Three proposed lower bounds for Cf⁴⁹⁺

In atomic units and in the continuum, 49 electrons around a fixed charge 98 have H = Σ (pᵢ²/2 − 98/rᵢ) + Σ 1/rᵢⱼ, with 1176 pairs. E is the lowest energy.
Test these claims.
(a) Two electrons in the bare 1s orbital repel by at least 224/5, from ⟨r₁₂⟩ = 5/224. Adding that to the bare shells, E ≥ −4802·(2 + 8/4 + 18/9 + 21/16) + 224/5.
(b) The shells hold 2, 8, 18, 21. Drop the repulsion within each shell, and let the lower shells screen the nucleus: E ≥ −2·98²/2 − 8·96²/8 − 18·88²/18 − 21·70²/32.
(c) The shells hold 2, 8, 18, 21. Each electron is screened by those in lower shells and by half of the others in its own, so E ≥ −2·97.5²/2 − 8·92.5²/8 − 18·79.5²/18 − 21·60²/32.

Final and intermediate bounds are rounded outwards (lower ones down, upper ones up) unless marked otherwise. Gaps come from the printed bounds.

1. A trial state. For this bound, take the filling 1s² 2p⁶ 2s² 3d¹⁰ 3s² 3p⁶ 4f¹⁴ 4s² 4p⁵, which needn't be the atom's own. Average over determinants and drop exchange. By Newton's theorem each pair repels by at most ⟨1/r⟩ of its later member, so each subshell sees a point charge Z* and can be hydrogenic. Within a nodeless one there is a further factor 1 − C(4n, 2n)/16ⁿ, at most 5/8 for 1s, 0.73 for 2p, 0.78 for 3d and 0.81 for 4f. Some combination of hydrogenic 2p, 3p and 4p is orthogonal to the 2p and 3p already chosen, and serves as 4p with energy at most −Z*²/32; likewise for 2s, 3s, 3p and 4s.
1s²: Z* = 98 − 5/16 = 97.6875, energy −2·97.6875²/2 ≤ −9542
2p⁶: Z* = 98 − 2 − 2.5·0.73 = 94.175, energy −6·94.175²/8 ≤ −6651
2s²: Z* = 98 − 8 − 0.5 = 89.5, energy −2·89.5²/8 ≤ −2002
3d¹⁰: Z* = 98 − 10 − 4.5·0.78 = 84.49, energy −10·84.49²/18 ≤ −3965
3s²: Z* = 98 − 20 − 0.5 = 77.5, energy −2·77.5²/18 ≤ −667
3p⁶: Z* = 98 − 22 − 2.5 = 73.5, energy −6·73.5²/18 ≤ −1800
4f¹⁴: Z* = 98 − 28 − 6.5·0.81 = 64.735, energy −14·64.735²/32 ≤ −1833
4s²: Z* = 98 − 42 − 0.5 = 55.5, energy −2·55.5²/32 ≤ −192
4p⁵: Z* = 98 − 44 − 2 = 52, energy −5·52²/32 ≤ −422
The sum is −27074, and rounding up, E ≤ −27070.

2. A bound that holds. Without repulsion the levels −4802/n² fill as 2, 8, 18, 21, so E ≥ −4802·(2 + 8/4 + 18/9 + 21/16) = −280917/8 ≥ −35120.

3. The claims.
(a) comes to −35070 (rounded down), and is sound. Bazley's projection gives Σ 1/rᵢⱼ ≥ (224/5)n↑n↓ for the 1s occupations, and avoiding it by a move to n = 4 costs 36015/8.
(b) comes to about −29780, which the bounds here don't decide. The argument fails. A point charge at the nucleus can repel more than the electron that it stands for: 1/r₁₂ ≥ 1/r₂ fails whenever electron 1 is on the far side.
(c) comes to −26750 (rounded down), and is false: the trial state lies at least 320 below it. Newton's theorem makes that the most screening, not the least, so the number is an upper bound.

Result: −35070 ≤ E ≤ −27070. Relative to the trial state's total binding, 27070, the gaps are 29.7% (no repulsion) and 29.6% (claim (a)).